Thermal correlation of the spin-½ transverse-field Ising ferromagnet on the diamond chain at T = 6

The infinite diamond chain has sites A, B and C in each cell (x). The bonds are A–B, A–B(−1), A–C, A–C(−1) and their translates, where a bare letter means cell 0. Each site has Pauli matrices X, Y, Z, and H is the sum of −XᵢXⱼ over bonds and −2 Zᵢ over sites. Bound ⟨X₁X₂⟩, where spin 1 is on A and spin 2 is on B, in any equilibrium state at temperature T = 6 that has all of H's symmetries.

Bounds are rounded outwards (lower ones down, upper ones up), unless marked "about". Gaps come from the printed numbers.

In equilibrium no local operator a can lower the free energy, which gives the energy–entropy balance ⟨a†[H,a]⟩/T ≥ ⟨a†a⟩ ln(⟨a†a⟩/⟨aa†⟩). The right side is convex, and so at least its tangent (1 + t)⟨a†a⟩ − c⟨aa†⟩ whenever c ≥ eᵗ.

Number the nearby sites 3 = B(−1), 4 = C, 5 = C(−1), 6 = A(1). Then [H, X₁] = −4iY₁ and [H, Z₁] = 2iY₁X₂ + 2iY₁X₃ + 2iY₁X₄ + 2iY₁X₅, and so on. Symmetry, with complex conjugation, reduces the averages needed below to m₁ = ⟨X₁X₂⟩, m₂ = ⟨Z₂⟩, m₃ = ⟨Z₁⟩, m₄ = ⟨X₁X₆⟩, m₅ = ⟨Y₁Y₂⟩ and m₆ = ⟨X₁Z₂X₆⟩. Each inequality is scaled to whole numbers.

For a lower bound:
a = Z₁ has ⟨a†a⟩ = 1, ⟨aa†⟩ = 1 and ⟨a†[H,a]⟩ = 8m₁, and with t = 0, c = 1 gives m₁ ≥ 0.
So m₁ ≥ 0.

For an upper bound:
a = Z₂ + iX₁Y₂ has ⟨a†a⟩ = 2 + 2m₁, ⟨aa†⟩ = 2 − 2m₁ and ⟨a†[H,a]⟩ = 4 + 8m₁ + 4m₂ + 4m₃ + 4m₄, and with t = 1, c = 11/4 gives 13 − 49m₁ + 4m₂ + 4m₃ + 4m₄ ≥ 0.
a = X₂ − iY₂ − X₁Z₂ has ⟨a†a⟩ = 3 + 2m₁ + 2m₂, ⟨aa†⟩ = 3 − 2m₁ − 2m₂ and ⟨a†[H,a]⟩ = 12 + 12m₁ + 10m₂ + 4m₃ + 4m₄ + 4m₅ + 2m₆, and with t = 1, c = 11/4 gives 51 − 90m₁ − 94m₂ + 8m₃ + 8m₄ + 8m₅ + 4m₆ ≥ 0.
Added with weights 22, 1, these make 337 − 1168m₁ − 6m₂ + 96m₃ + 96m₄ + 8m₅ + 4m₆ ≥ 0. As no m exceeds 1 in size, m₁ ≤ 547/1168, about 0.468.

Imposing this for every a on k connected sites, at 12 equally spaced t up to ±1.1, with stationarity and positive density matrices on k + 1 sites, is a semidefinite program. Gaps are relative to a 14-site cluster's uncertified 0.16.
k | shapes of k sites | unknown averages | m₁ ≥ | m₁ ≤ | gap | time
1 | 2 | 5 | −0.001 | 0.980 | 613% | 0.4 s
2 | 1 | 37 | 0.084 | 0.303 | 137% | 0.2 s
3 | 4 | 143 | 0.128 | 0.193 | 41% | 5 s

At k = 3, the range is [−0.751, 0.751] without the balance inequalities, [0.126, 0.427] with only the negative t, [0.103, 0.197] with only the positive t, and [0.125, 0.195] with four t up to ±0.9. Leaving out stationarity gives [0.113, 0.210]. At other temperatures, with the t spaced to suit, it is [0.040, 0.043] at T = 24, [0.075, 0.090] at T = 12, [0.179, 0.389] at T = 3 and [0.196, 0.543] at T = 3/2.